The best shape of cluster for the Kondo–Heisenberg model on the simple hexagonal lattice at n = 1

Spin-½ electrons move on an infinite three-dimensional lattice. Each site i also has a localized spin ½, labelled i′. The bond vectors, in the lattice basis, are of two types:
  α: (1,0,0), (0,1,0), (1,1,0), with t = 1, J′ = 2
  β (between layers): (0,0,1), with t = 0.5, J′ = 0.5
Each site has eight bonds.

  H = Σ_bonds [−t T_ij + J′ S_i′·S_j′] + Σ_sites J_K S_i·S_i′,

with T_ij = Σ_σ (c†_iσ c_jσ + h.c.), n_i = n_i↑ + n_i↓ and S_i the spin at i. Here J_K = −2. There is n = 1 electron per site, and e is the ground-state energy per site.

Which of these clusters of four sites gives the highest lower bound on e? Sites are named by position, so 100 is the site at (1,0,0).
  (a) 000 001 002 010
  (b) 001 002 010 011
  (c) 000 001 002 011
  (d) 000 001 010 120
  (e) 001 010 011 021
  (f) 000 001 010 111
  (g) 000 001 010 011
  (h) 000 001 010 110

Bounds are rounded outwards (lower ones down, upper ones up). Gaps come from the printed numbers.

Averaging a ground state over the lattice's symmetries keeps its energy and gives equivalent terms equal means. So if a cluster operator h has the same total coefficient, for each type of term, as one cell of H − μ Σ n_i, then e − μ = ⟨h⟩, which is at least the lowest level λ of h over all sectors of particle number and Sᶻ. Each bound has its own best μ, and a cluster's means refer to a mixture of the lowest states of h with the right density. A cell has three α bonds and one β bond, so with the sites numbered as listed, equal weights are:
cluster | bonds | shape | weight of a bond (α, β) | of a site
(a) | α 14, β 12 23 | path | 3, 1/2 | 1/4
(b) | α 14, β 12 34 | path | 3, 1/2 | 1/4
(c) | α 24, β 12 23 | star | 3, 1/2 | 1/4
(d) | α 13 34, β 12 | path | 3/2, 1 | 1/4
(e) | α 13 34, β 23 | star | 3/2, 1 | 1/4
(f) | α 13 24, β 12 | path | 3/2, 1 | 1/4
(g) | α 13 24, β 12 34 | 4-ring | 3/2, 1/2 | 1/4
(h) | α 13 14 34, β 12 | triangle, one dangling site | 1, 1 | 1/4

Upper bounds come from trial states. Uncorrelated sites, filled at random so as to minimize just the on-site terms, have energy −0.5. A Fermi sea among frozen local spins (hardly any net spin) gives e ≤ −2.9095. Separate rods holding 1/2 of the bonds, in matrix-product states of bond dimension 50, give e ≤ −2.5408. A gap is the distance from a lower bound to −2.9095, relative to the energy −0.5 + 2.9095 = 2.4095 gained over the uncorrelated sites.

Each bound is at its best μ. N lists the particle numbers in one optimal mixture, with uncertified probabilities.
cluster | equal weights | optimized weights | gap | N | seconds
(a) | −11.2916 | −10.6194 | 320% | 3 (0.19), 4 (0.62), 5 (0.19) | 0.5
(b) | −10.8091 | −10.6193 | 320% | 4 | 0.2
(c) | −10.8027 | −10.5756 | 318% | 3 (0.23), 4 (0.54), 5 (0.23) | 0.3
(d) | −8.3225 | −8.2333 | 221% | 4 | 0.3
(e) | −7.6359 | −7.4554 | 189% | 2 (0.045), 3 (0.228), 4 (0.455), 5 (0.227), 6 (0.045) | 0.2
(f) | −10.6194 | −10.6193 | 320% | 4 | 0.1
(g) | −10.5371 | −10.5371 | 317% | 4 | 0.1
(h) | −6.2030 | −5.3985 | 103% | 4 | 0.3

Cluster (h) is best either way. Reweighting helps (h) most, by 0.8045.

The weights of (a), at μ = 0, round to
  h = −3 T_14 − 0.5 T_12 − 1.3 S_1·S_1′ − 0.7 S_4·S_4′ + 6 S_1′·S_4′ + 0.5 S_1′·S_2′.
With 0, 1, 2, … electrons the lowest levels are about −4.51, −7.58, −10.619, −10.620, −10.620, −10.620, −10.619, −7.58, −4.51. The proved minimum gives e ≥ −10.6196. A separate certificate, not shown, has less rounded coefficients, and its own minimum over all particle numbers gives −10.6194.

The weights of (e), at μ = 0, round to
  h = −3(T_13 + T_34)/2 − 0.5 T_23 − 2 S_3·S_3′ + 6(S_1′·S_3′ + S_3′·S_4′)/2 + 0.5 S_2′·S_3′.
The levels are about −3.05, −5.48, −7.455, −7.455, −7.455, −7.455, −7.455, −5.48, −3.05. The proved minimum gives e ≥ −7.4554.

For (h), at μ = 1.87, h is the sum over rows of the coefficient times the average of the operators.
operators | equal share | mean at equal shares (uncertified) | optimized coefficient, rounded
T_ij on α bonds, total −3:
  T_13, T_14 | 2/3 | 1.13 | −2.25
  T_34 | 1/3 | 1.47 | −0.75
S_i·S_i′, total −2:
  S_1·S_1′ | 1/4 | 0.03 | −1.58
  S_2·S_2′ | 1/4 | 0.03 | −0.16
  S_3·S_3′, S_4·S_4′ | 1/2 | 0.03 | −0.26
S_i′·S_j′ on α bonds, total 6:
  S_1′·S_3′, S_1′·S_4′ | 2/3 | −0.001 | 4.23
  S_3′·S_4′ | 1/3 | −0.75 | 1.77
n_i, total −1.87:
  n_1 | 1/4 | 0.78 | −0.64
  n_2 | 1/4 | 1.75 | 0.23
  n_3, n_4 | 1/2 | 0.74 | −1.46
The terms that leave no choice add −0.5 T_12 + 0.5 S_1′·S_2′.
The levels are about −1.73, −4.59, −7.245, −7.268, −7.270, −7.266, −7.223, −6.49, −5.47. The proved minimum gives e ≥ −7.2701 + 1.87 = −5.4001. A separate certificate with less rounded coefficients gives −5.3985. Equal weights let ⟨n_2⟩ exceed ⟨n_3⟩ by 1.01, and the optimum brings both to about 1.00.

The gap 2.4890 of (h) splits among the terms of H by the difference of their uncertified means:
term | coefficient per site | mean in the bound | in the best trial state | part of the gap
T_ij on α bonds | −3 | 0.989 | 0.616 | 1.119
T_ij on β bonds | −0.5 | 1.194 | 0.285 | 0.455
S_i·S_i′ | −2 | 0.069 | 0.053 | 0.032
S_i′·S_j′ on α bonds | 6 | −0.247 | −0.125 | 0.732
S_i′·S_j′ on β bonds | 0.5 | −0.427 | −0.125 | 0.151

Two shapes can share H, each adding its own λ. Pairing (h) with (g) gives −5.3434, and pairing it with (a), (b), (c), (d), (e) or (f) gains nothing at this precision.

Result: −5.3434 ≤ e ≤ −2.9095, a gap of 101%. The lower bound comes from pairing (h) with (g), by a separate certificate that is not shown.

With J_K and J′ tripled, the optimized bounds become (a) −19.7318, (b) −19.7314, (c) −19.6829, (d) −14.8791, (e) −13.7442, (f) −19.7311, (g) −19.6502 and (h) −9.1307, so the lead is unchanged.